The lowest energy per electron in the attractive Hubbard model on the three-leg ladder

Spin-½ electrons move on an infinite one-dimensional lattice with sites A, B and C in each cell. Each cell's bonds, with the far end's cell offset in brackets, are of three types:
  α (legs): A–A(1), C–C(1)
  β (legs): B–B(1)
  γ (rungs): A–B, B–C
Coordination numbers are 3 for A and C, and 4 for B.

  H = −Σ_bonds t T_ij + Σ_sites U d_i,

with T_ij = Σ_σ (c†_iσ c_jσ + h.c.), n_i = n_i↑ + n_i↓ and d_i = n_i↑ n_i↓. Here t = 1 and U = −2. What is the least x = x_c for which H + xN ≥ 0 at every electron number N? Then −x_c is the infimum of the energy per electron.

Bounds are rounded outwards (lower ones down, upper ones up), and Lanczos's values of Δ up. Percentages come from the printed bounds.

A lower bound on x_c. A pair of energy Δ shows that x_c ≥ −Δ/2. At wave number k the one-electron levels solve ε³ + (6 cos k)ε² + (4 + 6 cos 2k)ε + 2 cos k + 2 cos 3k = 0. Apply c†_A↑ c†_A↓ + 2 c†_B↑ c†_B↓ + c†_C↑ c†_C↓, summed over the cells R with phase exp(ikR) at k = 0, to the empty lattice. Lanczos's recursion from this state has the diagonal elements −2, 0, 0, 0, 0 and squared couplings 14, 118/7, 4784/413, ≈12.034. Numbers marked ≈ are rounded from exact fractions, which the later steps use. Two vectors give Δ = −1 − √(1 + 14) ≤ −4.8729, and further ones −6.1343, −6.5701 and −6.7543.
A larger basis has every configuration, up to translation, that H reaches in a few steps from a pair within one site. With 155 of them, the lowest Δ is about −6.921 at k = 0, −6.790 at π/6, −6.406 at π/3, −5.803 at π/2, −5.040 at 2π/3, −4.249 at 5π/6 and −3.820 at π. At k = 0 the proved bounds are:
steps | configurations | x_c is at least
1 | 13 | 2.4364
2 | 29 | 3.0681
3 | 47 | 3.2995
4 | 65 | 3.3878
6 | 101 | 3.4433
9 | 155 | 3.4605
12 | 209 | 3.4638
One electron at k = 0 has energy at most −3.4142, so x_c ≥ 3.4142, which is no better.

An upper bound. Spread the terms of one cell of H + xN over equivalent places in a cluster operator h, or in several (I, II, …). The whole is then a positive sum of symmetric copies of these, so if the empty state is lowest in each, it is an exact ground state. The table has the least x for which this was proved, with each type of term's total shared equally and with the shares optimized. In equal sharing, each of several clusters counts once for every symmetric copy that it has per cell. The equivalent sites are A ~ C. Sites are named by position, so B1 is site B of cell 1.
row | sites | bonds | equal weights | optimized | excess over 3.4638 | seconds
(a) | A0 B0; B0 B1; A0 A1 | 1γ; 1β; 1α | 4.532 | 3.904 | 13% | 0.1
(b) | A0 B0 A1; A0 B0 B1 | 1α 1γ; 1β 1γ | 4.128 | 3.775 | 9.0% | 0.2
(c) | A0 B0 A1 B1 | 1α 1β 2γ | 3.717 | 3.717 | 7.3% | <0.1
(d) | A0 B0 C0 A1 B1 | 1α 1β 3γ | 4.133 | 3.682 | 6.3% | 0.2
(e) | A0 B0 A1 B1 A2 | 2α 1β 2γ | 3.935 | 3.680 | 6.2% | 0.2
(f) | A0 B0 C0 A1 B1 C1 | 2α 1β 4γ | 3.658 | 3.658 | 5.6% | 0.2
(g) | A0 A1 B1 A2 B2 A3 | 3α 1β 2γ | 4.170 | 3.655 | 5.5% | 0.3
(h) | A0 B0 C0 A1 B1 C1 B2 | 2α 2β 4γ | 3.877 | 3.612 | 4.3% | 1
(i) | A0 B0 A1 B1 C1 A2 B2 | 2α 2β 4γ | 4.059 | 3.608 | 4.2% | 1

Row (a), with sites numbered from 1 as listed, has bonds γ 12 in I, β 12 in II and α 12 in III. At x = 3.91, take
  h on I = −2 T_12 − 3.476 d_1 + 0.607 d_2 + 3.678 n_1 + 1.151 n_2.
  h on II = −T_12 − 2.607(d_1 + d_2)/2 + 2.759(n_1 + n_2)/2.
  h on III = −2 T_12 − 0.524(d_1 + d_2)/2 + 4.142(n_1 + n_2)/2.
With 1, 2, … electrons the lowest levels are all positive: about 0.05, 0.007, 3.66, 6.79 on I; 0.38, 0.004, 1.84, 2.91 on II; 0.07, 0.009, 3.95, 7.76 on III. So x_c ≤ 3.91. The table's 3.904 has a separate certificate, not shown, with less rounded coefficients.

Row (b) has bonds α 13, γ 12 in I and β 23, γ 12 in II. At x = 3.78, take
  h on I = −2 T_13 − 0.497 T_12 − 1.557 d_1 − 0.876 d_3 + 0.214 d_2 + 3.066 n_1 + 2.179 n_3 + 0.204 n_2.
  h on II = −T_23 − 1.503 T_12 − 1.567 d_1 − 2.243 d_2 + 0.029 d_3 + 2.315 n_1 + 2.788 n_2 + 0.788 n_3.
The levels are all positive: about 0.002, 0.006, 0.54, 1.09, 5.23, 8.68 on I; 0.16, 0.004, 1.19, 2.16, 5.53, 8.00 on II. So x_c ≤ 3.78. The table's 3.775 has a separate certificate.

Row (d) has bonds α 14, β 25, γ 12 23 45. At x = 3.69, take
  h = −2 T_14 − T_25 − 1.036 T_12 − 0.131 T_23 − 0.833 T_45 − 2.259 d_1 + 0.225 d_3 − 1.966 d_4 − 1.113 d_2 − 0.887 d_5 + 3.856 n_1 + 0.034 n_3 + 3.49 n_4 + 1.99 n_2 + 1.7 n_5.
The levels are all positive: about 0.005, 0.01, 0.08, 0.34, 2.22, 3.48, 5.62, 7.24, 12.16, 16.14. So x_c ≤ 3.69. The table's 3.682 has a separate certificate.

Row (f) has bonds α 14 36, β 25, γ 12 23 45 56. At x = 3.66, take
  h = −2(T_14 + T_36)/2 − T_25 − 2(T_12 + T_23 + T_45 + T_56)/4 − 4(d_1 + d_3 + d_4 + d_6)/4 − 2(d_2 + d_5)/2 + 7.32(n_1 + n_3 + n_4 + n_6)/4 + 3.66(n_2 + n_5)/2.
The levels are all positive: about 0.12, 0.003, 0.70, 1.10, 2.32, 3.27, 4.98, 6.42, 8.68, 10.64, 13.42, 15.96. So x_c ≤ 3.66. The table's 3.658 has a separate certificate.

Row (i) is best, and equal weights reach only 3.658. Result: 3.4638 ≤ x_c ≤ 3.608. So no larger complex can lie more than 0.1442 per electron below the best of the trial states. The upper bound comes from row (i), by a separate certificate that is not shown.